Uncertainty principles compared for a quartic potential in three dimensions

A particle in three dimensions has H = −∇² + V with V = 4r⁴ + r³/4 + 4r (ħ²/2m = 1). E₀ is its lowest energy with angular momentum ℓ = 1. Find which inequalities for the kinetic energy T bound E₀, and how well.

Bounds are rounded outwards (lower ones down, upper ones up). Gaps and percentages come from the rounded numbers as printed.

Writing ψ = rYf(r), with Y a spherical harmonic, makes f a radial function in 5 dimensions, with ∇²f = f″ + 4f′/r and weight r⁴.

The radial field r^q has divergence (q + 4)r^(q − 1), so Cauchy–Schwarz gives 4T⟨r^(2q)⟩ ≥ (q + 4)²⟨r^(q − 1)⟩². The power means ⟨r^k⟩^(1/k) grow with k.

Hardy, q = −1. T ≥ (9/4)⟨1/r²⟩, so H ≥ U = 4r⁴ + r³/4 + 4r + 9/(4r²), and
  r²(U − 41/5) = 4r⁶ + r⁵/4 + 4r³ − 41r²/5 + 9/4 = (r − 3/4)²(4r⁴ + 832r³/135 + 304r²/45 + 32r/3 + 4) + 47r⁵/540 + 43r⁴/180 ≥ 0
gives E₀ ≥ 41/5 = 8.2.

Coulomb, q = 0. With s = 1/⟨1/r⟩, T ≥ 4/s², while ⟨r⁴⟩ ≥ s⁴, ⟨r³⟩ ≥ s³ and ⟨r⟩ ≥ s. So ⟨H⟩ ≥ F = 4s⁴ + s³/4 + 4s + 4/s², and
  s²(F − 89/8) = 4s⁶ + s⁵/4 + 4s³ − 89s²/8 + 4 = (s − 5/6)²(4s⁴ + 83s³/12 + 35s²/4 + 5953s/432 + 144/25) + 11s²/2025 + 2371s/77760 ≥ 0
gives E₀ ≥ 89/8 = 11.125.

Intermediate, q = 1/2. With s = ⟨r⟩, ⟨1/√r⟩² ≥ 1/s and T ≥ 81/(16s²), while ⟨r⁴⟩ ≥ s⁴, ⟨r³⟩ ≥ s³ and ⟨r⟩ = s. So ⟨H⟩ ≥ F = 4s⁴ + s³/4 + 4s + 81/(16s²), and
  s²(F − 25/2) = 4s⁶ + s⁵/4 + 4s³ − 25s²/2 + 81/16 = (s − 7/8)²(4s⁴ + 29s³/4 + 23008s²/2401 + 5184s/343 + 324/49) + 813s⁴/19208 + 9237s³/87808 ≥ 0
gives E₀ ≥ 25/2 = 12.5.

Heisenberg, q = 1. With s = √⟨r²⟩, T ≥ 25/(4s²). But ⟨r⟩ ≤ s points the wrong way for 4r, so the minimum of 4s⁴ + s³/4 + 4s + 25/(4s²), about 14.12, is not shown to be a bound.

Upper bound. The mean energy of any trial state is at least E₀. The state f = e^(−a²r²/2) has ⟨rⁿ⁺²⟩/⟨rⁿ⟩ = (n + 5)/(2a²) and ⟨r⟩ = 8/(3√π·a), and kinetic energy 5a²/2. So ⟨H⟩ = 5a²/2 + 35/a⁴ + 2/(√π·a³) + 32/(3√π·a), which has a minimum near a = 1.82, and a = 9/5 gives E₀ ≤ 81/10 + 21875/6561 + 250/(729√π) + 160/(27√π) < 14.971.

So 12.500 ≤ E₀ ≤ 14.971, a gap of 17% of the height above the bottom of the well. Numerically (uncertified) E₀ ≈ 14.9093. On the same scale the lower bounds 8.200, 11.125 and 12.500 miss it by 45%, 25% and 16%, and the upper by 0.41%.